LiHe⁴⁺ at a bond length of 2.5: from a local energy fitted at a few configurations to a proof

An electron moves around two fixed nuclei on the z axis: A, of charge 3, at z = −1.25, and B, of charge 2, at z = 1.25. Its distances are a from A and b from B. E is the ground-state energy. In atomic units, without the constant Coulomb energy between A and B,
  H = −∇²/2 + V, with V = −3/a − 2/b.
A large variational calculation gives E ≈ −5.30329 (computed), and the continuum starts at 0. The task is to prove a lower bound without a basis set.

Use the prolate spheroidal coordinates λ = 2(a + b)/5 and μ = 2(a − b)/5, and let p = λ² − μ², so that λ ≥ 1, −1 ≤ μ ≤ 1 and V = 4μ/(5p) − 4λ/p. The lowest state is unique and has no nodes, so it is a function of λ and μ. With Δ = ∇²,
  |∇λ|² = 16(λ² − 1)/(25p), |∇μ|² = 16(1 − μ²)/(25p), ∇λ·∇μ = 0, Δλ = 32λ/(25p), Δμ = −32μ/(25p).

The local energy of φ = exp(−S) is
  W = Hφ/φ = V + ΔS/2 − |∇S|²/2.
For any state ψ of this form, integration by parts gives ⟨ψ|H − W|ψ⟩ = ∫|∇ψ − ψ∇φ/φ|²/2 ≥ 0, so E ≥ inf W (Barta's inequality). Here S must be finite inside the region. It may have cusps, but no kink across a surface, which would add a delta function to W. It is easy to choose the coefficients that maximize the lowest W on a sample of configurations, but that proves nothing, since the optimum tends to push W down wherever it is not sampled. So minimize W numerically to find a counterexample, a simple configuration where W is lower, add it to the sample, and optimize again. The coefficients are rounded one at a time, optimizing the rest again. Rounding can lower W a little. The final bound is a round number just below inf W, and its gap to E comes from the printed numbers. Where W can diverge, the constraint is that its leading coefficient is not negative. Limits are for ε → 0⁺.

Take S = αλ + βμ + γ ln(1.5 − μ) + δμ³, for which
  W = −8α²(λ² − 1)/(25p) + 4(4α − 25)λ/(25p) + 4(5 − 4β)μ/(25p) + 48δμ(1 − μ²)/(25p) − 48δμ³/(25p) + 16γμ/(25p(1.5 − μ)) − 8γ(1 − μ²)/(25p(1.5 − μ)²) − 8(1 − μ²)(β + 3δμ² − γ/(1.5 − μ))²/(25p).
The last two terms of S were picked by scanning about 30 simple ones, with constants sized from the variational wave function. That scan already optimized S over all configurations, and proved E ≥ −5.34 with
  S = 3.82λ + 5.413μ + 3.74 ln(1.5 − μ) − 0.07μ³.
Here the coefficients are found again from a sample, and the known optimum's gap to E sets how finely to round, and when to stop.

Begin with a sample of typical configurations, drawn at random from the variational wave function and moved to the nearest points of a coarse grid:
  λ = 1.1, μ = −1 (on the axis, 0.13 from A): W = −8α²/25 + 352α/105 + 64β/21 − 128γ/105 + 64δ/7 − 520/21
  λ = 1.4, μ = −1 (on the axis, 0.50 from A): W = −8α²/25 + 14α/15 + 2β/3 − 4γ/15 + 2δ − 20/3
  λ = 1.2, μ = −1 (on the axis, 0.25 from A): W = −8α²/25 + 96α/55 + 16β/11 − 32γ/55 + 48δ/11 − 140/11
  λ = 1, μ = −0.5 (between A and B, 0.63 from A): W ≈ −5.8667 + 0.85333α + 0.42667β − 0.29333γ − 0.64δ − (0.56569β − 0.28284γ + 0.42426δ)²
  λ = 1.2, μ = −0.5 (0.88 from A): W ≈ −4.3697 + 0.64538α + 0.26891β − 0.18487γ − 0.40336δ − (0.34398α)² − (0.44909β − 0.22454γ + 0.33682δ)²
  λ = 1.04, μ = −1 (on the axis, 0.050 from A): W ≈ −60.78 + 8.157α + 7.843β − 3.137γ + 23.53δ − (0.5657α)²
  λ = 1.1, μ = −0.5 (0.75 from A): W ≈ −5 + 0.73333α + 0.33333β − 0.22917γ − 0.5δ − (0.26458α)² − (0.5β − 0.25γ + 0.375δ)²
  λ = 1.04, μ = −0.5 (0.68 from A): W ≈ −5.4834 + 0.80038α + 0.3848β − 0.26455γ − 0.5772δ − (0.1772α)² − (0.53722β − 0.26861γ + 0.40291δ)²
  λ = 1.6, μ = −1 (on the axis, 0.75 from A): W = −8α²/25 + 128α/195 + 16β/39 − 32γ/195 + 16δ/13 − 60/13
  λ = 1.6, μ = −0.5 (1.4 from A): W ≈ −2.944 + 0.4433α + 0.1385β − 0.09524γ − 0.2078δ − (0.4649α)² − (0.3223β − 0.1612γ + 0.2417δ)²
  λ = 1.04, μ = 0 (in the midplane): W ≈ −3.8462 + 0.61538α − 0.13149γ − (0.15538α)² − (0.54393β − 0.36262γ)²
The last six were added one at a time, because the fits to smaller samples gave huge coefficients.

Round 1. The best coefficients for the sample are about δ = 3.8, γ = −43.3, β = −24.027 and α = 2.85, and the lowest W in it is then −3.526. That is above the computed E, so W must be lower somewhere else.
A counterexample is λ = 1, μ = 1 − ε (at B), where
  εW → 0.32α − 0.32β + 0.64γ − 0.96δ − 1.6.
With these coefficients that is −24, so W → −∞. Add it to the sample.

Round 2. The best coefficients for the sample are about δ = 1.1, γ = 3.65, β = 2.342 and α = 3.344, and the lowest W in it is then −4.387. That is above the computed E, so W must be lower somewhere else.
A counterexample is λ = 1, μ = −0.98 (between A and B, 0.025 from A), where
  W ≈ −120.81 + 16.162α + 15.838β − 6.4385γ + 43.752δ − (0.56569β − 0.2281γ + 1.6299δ)².
With these coefficients that is −10.27. Add it to the sample.

Round 3. The best coefficients for the sample are about δ = 1.2, γ = 3.76, β = 2.393 and α = 3.4731, and the lowest W in it is then −4.494. That is above the computed E, so W must be lower somewhere else.
A counterexample is λ = 1, μ = −0.9 (between A and B, 0.13 from A), where
  W ≈ −24.84 + 3.368α + 3.032β − 1.319γ + 5.639δ − (0.5657β − 0.2357γ + 1.375δ)².
With these coefficients that is −8.56. Add it to the sample.

Round 4. The best coefficients for the sample are about δ = −0.067, γ = 5.9, β = 6.36 and α = 3.838, and the lowest W in it is then −5.266. That is above the computed E, so W must be lower somewhere else.
A counterexample is λ = 1, μ = −0.8 (between A and B, 0.25 from A), where
  W ≈ −12.889 + 1.7778α + 1.4222β − 0.67885γ + 1.1947δ − (0.56569β − 0.24595γ + 1.0861δ)².
With these coefficients that is −5.407. Add it to the sample.

Round 5. The best coefficients for the sample are about δ = −0.029, γ = 3.1, β = 5.067 and α = 3.8345, and the lowest W in it is then −5.300. That is above the computed E, so W must be lower somewhere else.
A counterexample is λ = 1, μ = 0.98 (between A and B, 0.025 from B), where
  W ≈ −81.2121 + 16.1616α − 15.8384β + 29.275γ − 43.752δ − (0.565685β − 1.08786γ + 1.62985δ)².
With these coefficients that is −7.78. Add it to the sample.

Round 6. The best coefficients for the sample are about δ = −0.034, γ = 3.22, β = 5.13 and α = 3.835, and the lowest W in it is then −5.300. That is above the computed E, so W must be lower somewhere else.
A counterexample is λ = 1, μ = 0.94 (between A and B, 0.075 from B), where
  W ≈ −27.904 + 5.4983α − 5.1684β + 8.2089γ − 11.896δ − (0.56569β − 1.0102γ + 1.4995δ)².
With these coefficients that is −6.66. Add it to the sample.

Round 7. The best coefficients for the sample are about δ = −0.043, γ = 3.5, β = 5.27 and α = 3.836, and the lowest W in it is then −5.302.
A counterexample is λ = 1, μ = 0.9 (between A and B, 0.13 from B), where
  W ≈ −17.26 + 3.368α − 3.032β + 4.164γ − 5.639δ − (0.5657β − 0.9428γ + 1.375δ)².
With these coefficients that is −5.645. Add it to the sample.

Round 8. The best coefficients for the sample are about δ = −0.05, γ = 3.7, β = 5.37 and α = 3.836, and the lowest W in it is then −5.303.
A counterexample is λ = 1.2, μ = −0.8 (0.50 from A), where
  W ≈ −6.8 + 0.96α + 0.64β − 0.3055γ + 0.5376δ − (0.4195α)² − (0.3795β − 0.165γ + 0.7286δ)².
With these coefficients that is −5.362. Add it to the sample.

Round 9. The best coefficients for the sample are about δ = −0.082, γ = 3.72, β = 5.447 and α = 3.8, and the lowest W in it is then −5.330.
A counterexample is λ = 1, μ = 0.88 (between A and B, 0.15 from B), where
  W ≈ −14.61 + 2.8369α − 2.4965β + 3.1941γ − 4.1102δ − (0.56569β − 0.9124γ + 1.3142δ)².
With these coefficients that is −5.386. Add it to the sample.

Round 10. The best coefficients for the sample are about δ = −0.084, γ = 3.8, β = 5.485 and α = 3.798, and the lowest W in it is then −5.330.
A counterexample is λ = 1.1, μ = −0.7 (0.50 from A), where
  W ≈ −6.8889 + 0.97778α + 0.62222β − 0.32966γ − 0.037333δ − (0.30551α)² − (0.4761β − 0.21641γ + 0.69986δ)².
With these coefficients that is −5.352. Add it to the sample.

Round 11. The best coefficients for the sample are about δ = −0.058, γ = 3.7, β = 5.364 and α = 3.802, and the lowest W in it is then −5.335.
A counterexample is λ = 1.078, μ = 0.88 (0.25 from B), where
  W ≈ −9.3065 + 1.7796α − 1.4527β + 1.8587γ − 2.3918δ − (0.36577α)² − (0.43152β − 0.69601γ + 1.0025δ)².
With these coefficients that is −5.353. Add it to the sample.

Round 12. The best coefficients for the sample are about δ = −0.059, γ = 3.72, β = 5.375 and α = 3.803, and the lowest W in it is then −5.335.
A counterexample is λ = 1.1, μ = −0.8 (0.38 from A), where
  W ≈ −8.8421 + 1.2351α + 0.89825β − 0.42875γ + 0.75453δ − (0.34336α)² − (0.44956β − 0.19546γ + 0.86316δ)².
With these coefficients that is −5.346. Add it to the sample.

Round 13. The best coefficients for the sample are about δ = −0.073, γ = 3.74, β = 5.421 and α = 3.815, and the lowest W in it is then −5.335.
A counterexample is λ = 1.14, μ = −1 (on the axis, 0.18 from A), where
  W = −8α²/25 + 1824α/749 + 1600β/749 − 640γ/749 + 4800δ/749 − 13400/749.
With these coefficients that is −5.341. Add it to the sample.

Round 14. The best coefficients for the sample are about δ = −0.072, γ = 3.73, β = 5.416 and α = 3.816, and the lowest W in it is then −5.336.
A counterexample is λ = 1.139, μ = 0.88 (0.32 from B), where
  W ≈ −7.3663 + 1.394α − 1.077β + 1.378γ − 1.7732δ − (0.42655α)² − (0.37156β − 0.59929γ + 0.8632δ)².
With these coefficients that is −5.343. Add it to the sample.

Round 15. The best coefficients for the sample are about δ = −0.073, γ = 3.75, β = 5.427 and α = 3.814, and the lowest W in it is then −5.337.
No configuration is much lower now. With S = 3.814λ + 5.427μ + 3.75 ln(1.5 − μ) − 0.073μ³, the inequality W ≥ −5.34, with its denominators cleared, was verified rigorously for all configurations by Bernstein subdivision. That proves E ≥ −5.34, which leaves a gap of 0.037 to the computed E. This bound is the same as the one that the scan had already proved. Without rounding, the lowest W in the sample could reach −5.336 (computed). So no coefficients can give more than about that, and the rest of the gap needs more terms.